Anticommuting sets for eight Pauli strings on four qubits

Each site has a spin ½ with Pauli matrices X, Y, Z, and a string is a product of these. Enclose the lowest eigenvalue E₀ of
  (a) H = −X₂ + Y₃ − X₁X₃ + X₁Z₃ + X₂X₄ + Z₃Z₄ + X₂X₃X₄ − Z₂Y₃Y₄
  (b) H = −2X₂ + Y₃ + X₁X₃ + 2X₁Z₃ − X₂X₄ + 2Z₃Z₄ + 2X₂X₃X₄ + Z₂Y₃Y₄
  (c) H = X₂ + Y₃ − 3X₁X₃ − X₁Z₃ − 3X₂X₄ − 2Z₃Z₄ + 3X₂X₃X₄ + 3Z₂Y₃Y₄

Bounds are rounded outwards (lower ones down, upper ones up). Percentages come from the rounded numbers as printed.

(a) Giving each term its own lowest eigenvalue, E₀ ≥ −8. These terms anticommute:
  X₂ with Z₂Y₃Y₄
  Y₃ with X₁X₃, X₁Z₃, Z₃Z₄, X₂X₃X₄
  X₁X₃ with X₁Z₃, Z₃Z₄, Z₂Y₃Y₄
  X₁Z₃ with X₂X₃X₄, Z₂Y₃Y₄
  X₂X₄ with Z₃Z₄
  X₂X₃X₄ with Z₂Y₃Y₄
A sum Σ aP of mutually anticommuting strings squares to Σ a², so it is at least −√(Σ a²). Splitting the terms into such groups,
  −X₁X₃ + Y₃ + Z₃Z₄ ≥ −√(1 + 1 + 1) = −√3
  X₁Z₃ + X₂X₃X₄ − Z₂Y₃Y₄ ≥ −√(1 + 1 + 1) = −√3
  −X₂ + X₂X₄ ≥ −2 (term by term)
and E₀ ≥ −2 − 2√3 ≥ −5.4642.

Putting a = ⟨P⟩ gives Σ⟨P⟩² ≤ 1 on any such set. These inequalities can be added with weights, even where the sets overlap. The weighted sets
  2 × {Y₃, X₁X₃, X₁Z₃}
  2 × {Y₃, X₁Z₃, X₂X₃X₄}
  3 × {Y₃, X₁X₃, Z₃Z₄}
  4 × {X₂X₄, Z₃Z₄}
  4 × {X₂, Z₂Y₃Y₄}
  3 × {X₁Z₃, X₂X₃X₄, Z₂Y₃Y₄}
add up to 4⟨X₂⟩² + 7⟨Y₃⟩² + 5⟨X₁X₃⟩² + 7⟨X₁Z₃⟩² + 4⟨X₂X₄⟩² + 7⟨Z₃Z₄⟩² + 5⟨X₂X₃X₄⟩² + 7⟨Z₂Y₃Y₄⟩² ≤ 18. By Cauchy–Schwarz, with each squared coupling divided by its coefficient in that sum,
  ⟨H⟩² ≤ 18·(1/4 + 1/7 + 1/5 + 1/7 + 1/4 + 1/7 + 1/5 + 1/7) = 927/35,
so E₀ ≥ −5.1465.

For an upper bound, take these blocks side by side (unnormalized, with Z = 1 on ↑):
  |↑⟩ + |↓⟩ on site 1, with ⟨X₁⟩ = 1
  (3 + i)|↑↑↑⟩ + (−2 − 2i)|↑↑↓⟩ + (6 − 2i)|↑↓↑⟩ − 4|↑↓↓⟩ + (2 + 2i)|↓↑↑⟩ − 5|↓↑↓⟩ + 7|↓↓↑⟩ + (−3 + i)|↓↓↓⟩ on sites 2, 3 and 4, with ⟨X₂⟩ = 72/83, ⟨X₃⟩ = 53/83, ⟨Y₃⟩ = ⟨Z₃Z₄⟩ = −39/83, ⟨Z₃⟩ = −32/83, ⟨X₂X₄⟩ = −71/83, ⟨X₂X₃X₄⟩ = −60/83, ⟨Z₂Y₃Y₄⟩ = 35/83
A term's mean is the product of its parts' means in the blocks. This gives ⟨H⟩ = −72/83 − 39/83 − 53/83 − 32/83 − 71/83 − 39/83 − 60/83 − 35/83 = −401/83 ≤ −4.8313.

Hence −5.1465 ≤ E₀ ≤ −4.8313, a gap of 6.5% of the trial energy's depth below the spectrum's mean (at 0). Numerically (uncertified) E₀ ≈ −4.8793, so the lower bound has 85% of the slack. In the numerical ground state the sets have Σ⟨P⟩² ≈ 0.82, 0.92, 0.84, 0.98, 0.96, 0.87. Equality in the bound would need, among other things, ⟨Z₂Y₃Y₄⟩ ≈ 0.50, ⟨X₁Z₃⟩ ≈ −0.50 and ⟨Y₃⟩ ≈ −0.50, where that state has 0.37, −0.41 and −0.43.

(b) Term by term, E₀ ≥ −12. Grouping the terms,
  X₁X₃ + Y₃ + 2Z₃Z₄ ≥ −√(1 + 1 + 4) = −√6
  2X₁Z₃ + 2X₂X₃X₄ + Z₂Y₃Y₄ ≥ −√(4 + 4 + 1) = −3
  −2X₂ − X₂X₄ ≥ −3 (term by term)
and E₀ ≥ −6 − √6 ≥ −8.4495.

The weighted sets
  5 × {Y₃, X₁Z₃, X₂X₃X₄}
  4 × {Y₃, X₁X₃, Z₃Z₄}
  4 × {X₂X₄, Z₃Z₄}
  6 × {X₂, Z₂Y₃Y₄}
  3 × {X₁Z₃, X₂X₃X₄, Z₂Y₃Y₄}
add up to 6⟨X₂⟩² + 9⟨Y₃⟩² + 4⟨X₁X₃⟩² + 8⟨X₁Z₃⟩² + 4⟨X₂X₄⟩² + 8⟨Z₃Z₄⟩² + 8⟨X₂X₃X₄⟩² + 9⟨Z₂Y₃Y₄⟩² ≤ 22. By Cauchy–Schwarz,
  ⟨H⟩² ≤ 22·(4/6 + 1/9 + 1/4 + 4/8 + 1/4 + 4/8 + 4/8 + 1/9) = 572/9,
so E₀ ≥ −7.9722.

For an upper bound, take these blocks side by side:
  |↑⟩ + |↓⟩ on site 1, with ⟨X₁⟩ = 1
  |↑↑↑⟩ + 3|↑↑↓⟩ − 6|↑↓↑⟩ − 2|↑↓↓⟩ + |↓↑↑⟩ + 2|↓↑↓⟩ − 5|↓↓↑⟩ − 2|↓↓↓⟩ on sites 2, 3 and 4, with ⟨X₂⟩ = 41/42, ⟨X₃⟩ = −1/2, ⟨Y₃⟩ = 0, ⟨Z₃⟩ = −9/14, ⟨X₂X₄⟩ = 9/14, ⟨Z₃Z₄⟩ = −16/21, ⟨X₂X₃X₄⟩ = −31/42, ⟨Z₂Y₃Y₄⟩ = −4/21
This gives ⟨H⟩ = −2·(41/42) − 1/2 + 2·(−9/14) − 9/14 + 2·(−16/21) + 2·(−31/42) − 4/21 = −53/7 ≤ −7.5714.

Hence −7.9722 ≤ E₀ ≤ −7.5714, a gap of 5.3% of the trial energy's depth below the spectrum's mean (at 0). Numerically E₀ ≈ −7.7152, so the lower bound has 64% of the slack. In the ground state the sets have Σ⟨P⟩² ≈ 0.96, 0.88, 0.97, 1.00, 0.95. Equality in the bound would need, among other things, ⟨X₁Z₃⟩ ≈ −0.69, ⟨X₁X₃⟩ ≈ −0.69 and ⟨Z₂Y₃Y₄⟩ ≈ −0.31, where that state has −0.59, −0.54 and −0.19.

(c) Term by term, E₀ ≥ −17. Grouping the terms,
  −3X₁X₃ + Y₃ − 2Z₃Z₄ ≥ −√(9 + 1 + 4) = −√14
  −X₁Z₃ + 3X₂X₃X₄ + 3Z₂Y₃Y₄ ≥ −√(1 + 9 + 9) = −√19
  X₂ − 3X₂X₄ ≥ −4 (term by term)
and E₀ ≥ −4 − √14 − √19 ≥ −12.1006.

The weighted sets
  2 × {Y₃, X₁X₃, Z₃Z₄}
  3 × {X₂X₄, Z₃Z₄}
  1 × {X₂, Z₂Y₃Y₄}
  1 × {X₁X₃, X₁Z₃, Z₂Y₃Y₄}
  3 × {X₁Z₃, X₂X₃X₄, Z₂Y₃Y₄}
add up to ⟨X₂⟩² + 2⟨Y₃⟩² + 3⟨X₁X₃⟩² + 4⟨X₁Z₃⟩² + 3⟨X₂X₄⟩² + 5⟨Z₃Z₄⟩² + 3⟨X₂X₃X₄⟩² + 5⟨Z₂Y₃Y₄⟩² ≤ 10. By Cauchy–Schwarz,
  ⟨H⟩² ≤ 10·(1 + 1/2 + 9/3 + 1/4 + 9/3 + 4/5 + 9/3 + 9/5) = 267/2,
so E₀ ≥ −√534/2 ≥ −11.5543.

For an upper bound, take these blocks side by side:
  |↑⟩ − |↓⟩ on site 1, with ⟨X₁⟩ = −1
  5|↑↑↑⟩ − 2|↑↑↓⟩ − 3|↑↓↑⟩ + 6|↑↓↓⟩ − 3|↓↑↑⟩ + 4|↓↑↓⟩ + 4|↓↓↑⟩ − 4|↓↓↓⟩ on sites 2, 3 and 4, with ⟨X₂⟩ = −118/131, ⟨X₃⟩ = −110/131, ⟨Y₃⟩ = 0, ⟨Z₃⟩ = −23/131, ⟨X₂X₄⟩ = 124/131, ⟨Z₃Z₄⟩ = 41/131, ⟨X₂X₃X₄⟩ = −116/131, ⟨Z₂Y₃Y₄⟩ = −56/131
This gives ⟨H⟩ = −118/131 − 3·(−1)·(−110/131) − (−1)·(−23/131) − 3·(124/131) − 2·(41/131) + 3·(−116/131) + 3·(−56/131) = −11.

Hence −11.5543 ≤ E₀ ≤ −11, a gap of 5.0% of the trial energy's depth below the spectrum's mean (at 0). Numerically E₀ ≈ −11.1937, so the lower bound has 65% of the slack. In the ground state the sets have Σ⟨P⟩² ≈ 0.88, 1.00, 0.90, 0.91, 0.98. Equality in the bound would need, among other things, ⟨Z₂Y₃Y₄⟩ ≈ −0.52, ⟨Y₃⟩ ≈ −0.43 and ⟨X₁X₃⟩ ≈ 0.87, where that state has −0.45, −0.29 and 0.83.